Handy–Bessis bounds for a linear rotor in the potential −20 cos θ, with M = 0

A linear rigid rotor at an angle θ to a field has H = J² + V, with V = −20 cos θ, in units of its rotational constant. Its angular momentum about the field is M = 0, and J is not truncated. Bound the lowest level of this sector, E₀.

Bounds, including derived ones, are rounded outwards (lower ones down, upper ones up). Widths and widening factors come from the printed numbers, and keep two significant digits.

Let z = cos θ, with a prime for d/dz. The lowest state has no node, so μₜ = ∫zᵗψ dz are the moments of a positive measure. For a test function h, (H − E)h = R with
  R = (z² − 1)h″ + 2zh′ + (−20z − E)h.
At E = E₀, ∫Rψ dz = 0. Taking h = zᵗ gives
  −20μₜ₊₁ + [t(t + 1) − E]μₜ − t(t − 1)μₜ₋₂ = 0
With μ₀ = 1, in terms of E alone,
  μ₁ = −0.05E
  μ₂ = (−2E + E²)/400
  μ₃ = (−800 − 12E + 8E² − E³)/8000
  μ₄ = (−9600 + 3056E + 108E² − 20E³ + E⁴)/160000
  μ₅ = (−192000 + 80320E − 5696E² − 508E³ + 40E⁴ − E⁵)/3200000

Their Hankel matrix must be positive, also when weighted by 1 − z². For instance,
  μ₂ − μ₁² = −0.005E ≥ 0
  μ₂μ₄ − μ₃² = (−320000 − 1528E² + 716E³ + 30E⁴ − 3E⁵)/32000000 ≥ 0
Where that fails, some h has R > 0, which the integral above forbids at E₀. At E = −15.5,
  h = z³ + 2z² − z + 0.65
  h′ = 3z² + 4z − 1
  h″ = 6z + 4
  R = −20z⁴ − 12.5z³ + 63z² − 36.5z + 6.075
R is positive for −1 < z < 1. As h > 0 too, the local energy E + R/h exceeds E, and E₀ > −15.5 (Barta).
At E = −14.25,
  h = z⁵ + z⁴ + z³ + 1.7z² + 0.62z + 0.25
  h′ = 5z⁴ + 4z³ + 3z² + 3.4z + 0.62
  h″ = 20z³ + 12z² + 6z + 3.4
  R = −20z⁶ + 24.25z⁵ + 14.25z⁴ − 27.75z³ + 10.025z² − 0.925z + 0.1625
R is positive for −1 < z < 1. Also h > 0, so E₀ > −14.25.
At E = −13.3,
  h = −z³ − 0.2z + 0.04
  h′ = −3z² − 0.2
  h″ = −6z
  R = 20z⁴ − 25.3z³ + 4z² + 2.14z + 0.532
R is positive for −1 < z < 1, with minimum 0.031 at z ≈ 0.775. Here h changes sign at z ≈ 0.174. Kept only where h < 0, so that hR < 0, the test function is a trial state of energy below E, so E₀ < −13.3.
At E = −14.15,
  h = −z⁵ − 1.4z³ − 0.8z² − 0.64z − 0.094
  h′ = −5z⁴ − 4.2z² − 1.6z − 0.64
  h″ = −20z³ − 8.4z − 1.6
  R = 20z⁶ − 44.15z⁵ + 28z⁴ − 0.61z³ − 3.32z² − 0.056z + 0.2699
R is positive for −1 < z < 1, with minimum 0.014 at z ≈ 0.885. Here h changes sign at z ≈ −0.173, so E₀ < −14.15.
The table has the best bounds found as more moments are used, each with an exactly checked h. Diagonalization guides the search for E. The interval's width is relative to the first excitation energy in this sector, E₁ − E₀ ≈ 11.5.

moments up to | matrix size | E₀ | width | seconds
z² | 2 | [−19.1, 0.1] | 1.7 | 0.03
z⁴ | 3 | [−15.1, −13.5] | 0.14 | 0.03
z⁶ | 4 | [−14.231, −14.161] | 0.0061 | 0.04
z⁸ | 5 | [−14.1876, −14.1862] | 1.2×10⁻⁴ | 0.04
z¹⁰ | 6 | [−14.186774, −14.186761] | 1.1×10⁻⁶ | 0.05
z¹² | 7 | [−14.1867663, −14.1867662] | 8.7×10⁻⁹ | 0.06

With moments up to z⁶: leaving out the matrix weighted by 1 − z² widens the interval to [−29.0, −14.161], by a factor of 210.

E₀ is concave in the coefficient of z in V, with slope ⟨z⟩. The same method gives E₀ ≥ −15.877467 at −22 and E₀ ≥ −12.512039 at −18. The chords to E₀ ≤ −14.1867662 at −20 put ⟨z⟩ in [0.8373, 0.8454], and diagonalization gives 0.8416.

Let E* be the lowest level for M = 1. With test functions (1 − z²)^(1/2) h,
  R = (z² − 1)h″ + 4zh′ + (−20z + 2 − E)h
  −20μₜ₊₁ + [(t + 1)(t + 2) − E]μₜ − t(t − 1)μₜ₋₂ = 0
  μ₁ = 0.1 − 0.05E
  μ₂ = (12 − 8E + E²)/400
  μ₃ = (−656 − 108E + 20E² − E³)/8000
At E = −7.92,
  h = z⁵ + 2z⁴ + 2z³ + 3.3z² + 1.94z + 0.68
  h′ = 5z⁴ + 8z³ + 6z² + 6.6z + 1.94
  h″ = 20z³ + 24z² + 12z + 6.6
  R = −20z⁶ + 9.92z⁵ + 35.84z⁴ − 30.16z³ + 2.936z² + 1.4048z + 0.1456
R is positive for −1 < z < 1, with minimum 0.0088 at z ≈ 0.575. Also h > 0, so E* > −7.92.
At E = −7.8,
  h = −z⁵ − z⁴ − 2.2z³ − 2.4z² − 1.68z − 0.47
  h′ = −5z⁴ − 4z³ − 6.6z² − 4.8z − 1.68
  h″ = −20z³ − 12z² − 13.2z − 4.8
  R = 20z⁶ − 29.8z⁵ + 6.2z⁴ + 6.84z³ − 1.92z² − 0.584z + 0.194
R is positive for −1 < z < 1, with minimum 0.010 at z ≈ 0.765. Here h changes sign at z ≈ −0.481, so E* < −7.8.
Moments up to z¹² put E* in [−7.8339190, −7.8339189], and E* − E₀ in [6.3528472, 6.3528474].